Testing the textbook uncertainty estimate for a Mie (4, 3) potential in four dimensions

(a) A particle in four dimensions has H = −∇² + V with V = 36/r⁴ − 48/r³ (ħ²/2m = 1). E₀ is its lowest energy. The kinetic energy here is at least 4/⟨r²⟩. Let C be the minimum over s > 0 of F = 4/s² + V(s). Prove or refute the claim E₀ ≥ C.
(b) As in (a), with V = 100/r⁴ − 400/(3r³).
(c) As in (a), with V = 225/r⁴ − 300/r³.

Bounds, including those on C, are rounded outwards (lower ones down, upper ones up). Gaps and percentages come from the rounded numbers as printed.

(a) The ground state has no node, so work among radial states. Here ∇²ψ = ψ″ + 3ψ′/r, with weight r³.

Jensen's inequality would settle it if V were convex in r², but −48/r³ is concave in it. Here F = 4/s² − 48/s³ + 36/s⁴, and
  s⁴(F + 33/4) = 33s⁴/4 + 4s² − 48s + 36 = (33/4)(s² − 9/8)² + (361/16)(s − 384/361)² + 2727/92416 ≥ 0
while F(13/12) = 576/169 − 82944/2197 + 746496/28561 < −8.20. So C is at most that, and at least −33/4 = −8.25.

For real W(r), integrating ‖ψ′ + Wψ‖² by parts gives H = A†A + U, with A = d/dr + W and U = V + div W − W², where div W = W′ + 3W/r (it is enough to treat ψ that vanish near r = 0). As A†A ≥ 0, E₀ ≥ inf U, and a number lies under U if the difference can be written with no negative term. With W = b/r + a/r², U = (2b − b²)/r² + (−2ab + a − 48)/r³ + (36 − a²)/r⁴, and inf U is largest near a = −6.00 and b = 6.15. For W = 6/r − 6/r²,
  div W = 12/r² − 6/r³ and W² = 36/r² − 72/r³ + 36/r⁴
  U = 18/r³ − 24/r²
  r³(U + 512/81) = 512r³/81 − 24r + 18 = (r − 9/8)²(512r/81 + 128/9) ≥ 0
so E₀ ≥ −512/81 > −6.33. That exceeds C, so the claim is true here.

Upper bound. The mean energy of any trial state is at least E₀. Take ψ = φ = r^(13/2) e^(−6r), so that ψ′/φ = 13/(2r) − 6. Averaging over the normalized φ², ⟨rⁿ⁺¹⟩/⟨rⁿ⟩ = (n + 17)/12, so ⟨1/r⁴⟩ = 216/455, ⟨1/r³⟩ = 18/35, ⟨1/r²⟩ = 3/5 and ⟨1/r⟩ = 3/4. Then
  kinetic = ⟨36 − 78/r + 169/(4r²)⟩ = 36 − 117/2 + 507/20 = 57/20
  potential = ⟨−48/r³ + 36/r⁴⟩ = −864/35 + 7776/455 = −3456/455
and E₀ ≤ 57/20 − 3456/455 = −8637/1820 < −4.74.

So −6.33 ≤ E₀ ≤ −4.74, a gap of 32% of the binding energy. Numerically (uncertified) E₀ ≈ −4.901. On the same scale the lower bound misses it by 29%, and the upper by 3.3%. C ≈ −8.227 lies below the numerical E₀ by 68% of that scale.

(b) Jensen's inequality would settle it if V were convex in r², but −400/(3r³) is concave in it. Here F = 4/s² − 400/(3s³) + 100/s⁴, and
  s⁴(F + 59/2) = 59s⁴/2 + 4s² − 400s/3 + 100 = (s − 1)²(59s²/2 + 59s + 71/6) + (242/3)(s − 23/22)² ≥ 0
while F(1) = 4 − 400/3 + 100 = −88/3 < −29.33. So C is at most that, and at least −59/2 = −29.5.

With W = b + a/r², U = −b² + 3b/r − 2ab/r² + (a − 400/3)/r³ + (100 − a²)/r⁴, and inf U is largest near a = −4.61 and b = 4.85. For W = 9/2 − 4/r²,
  div W = 27/(2r) − 4/r³ and W² = 81/4 − 36/r² + 16/r⁴
  U = −81/4 + 27/(2r) + 36/r² − 412/(3r³) + 84/r⁴
  r⁴(U + 73/3) = 49r⁴/12 + 27r³/2 + 36r² − 412r/3 + 84 = (r − 1)²(49r²/12 + 65r/3 + 3) + (289/4)(r − 18/17)² ≥ 0
so E₀ ≥ −73/3 > −24.34. That exceeds C, so the claim is true here.

Upper bound. Take ψ = φ = r^(25/2) e^(−12r), so that ψ′/φ = 25/(2r) − 12. Averaging over the normalized φ², ⟨rⁿ⁺¹⟩/⟨rⁿ⟩ = (n + 29)/24, so ⟨1/r⁴⟩ = 1536/2275, ⟨1/r³⟩ = 64/91, ⟨1/r²⟩ = 16/21 and ⟨1/r⟩ = 6/7. Then
  kinetic = ⟨144 − 300/r + 625/(4r²)⟩ = 144 − 1800/7 + 2500/21 = 124/21
  potential = ⟨−400/(3r³) + 100/r⁴⟩ = −25600/273 + 6144/91 = −1024/39
and E₀ ≤ 124/21 − 1024/39 = −1852/91 < −20.35.

So −24.34 ≤ E₀ ≤ −20.35, a gap of 31% of the zero-point energy (12.8). Numerically (uncertified) E₀ ≈ −20.534. On the same scale the lower bound misses it by 30%, and the upper by 1.4%. C ≈ −29.414 lies below the numerical E₀ by 69% of that scale.

(c) Jensen's inequality would settle it if V were convex in r², but −300/r³ is concave in it. Here F = 4/s² − 300/s³ + 225/s⁴, and
  s⁴(F + 569/8) = 569s⁴/8 + 4s² − 300s + 225 = (569/8)(s² − 1)² + (585/4)(s − 40/39)² + 3/104 ≥ 0
while F(1) = 4 − 300 + 225 = −71. So C is at most that, and at least −569/8 > −71.2.

With W = b + a/r², U = −b² + 3b/r − 2ab/r² + (a − 300)/r³ + (225 − a²)/r⁴, and inf U is largest near a = −7.50 and b = 7.71. For W = 7 − 7/r²,
  div W = 21/r − 7/r³ and W² = 49 − 98/r² + 49/r⁴
  U = −49 + 21/r + 98/r² − 307/r³ + 176/r⁴
  r⁴(U + 61) = 12r⁴ + 21r³ + 98r² − 307r + 176 = (r − 1)²(12r² + 45r + 176) ≥ 0
so E₀ ≥ −61. That exceeds C, so the claim is true here.

Upper bound. Take ψ = φ = r^(39/2) e^(−19r), so that ψ′/φ = 39/(2r) − 19. Averaging over the normalized φ², ⟨rⁿ⁺¹⟩/⟨rⁿ⟩ = (n + 43)/38, so ⟨1/r⁴⟩ = 130321/167895, ⟨1/r³⟩ = 6859/8610, ⟨1/r²⟩ = 722/861 and ⟨1/r⟩ = 19/21. Then
  kinetic = ⟨361 − 741/r + 1521/(4r²)⟩ = 361 − 4693/7 + 183027/574 = 5415/574
  potential = ⟨−300/r³ + 225/r⁴⟩ = −68590/287 + 651605/3731 = −34295/533
and E₀ ≤ 5415/574 − 34295/533 < −54.9.

So −61.0 ≤ E₀ ≤ −54.9, a gap of 31% of the zero-point energy (19.9). Numerically (uncertified) E₀ ≈ −55.10. On the same scale the lower bound misses it by 30%, and the upper by 1.0%. C ≈ −71.04 lies below the numerical E₀ by 80% of that scale.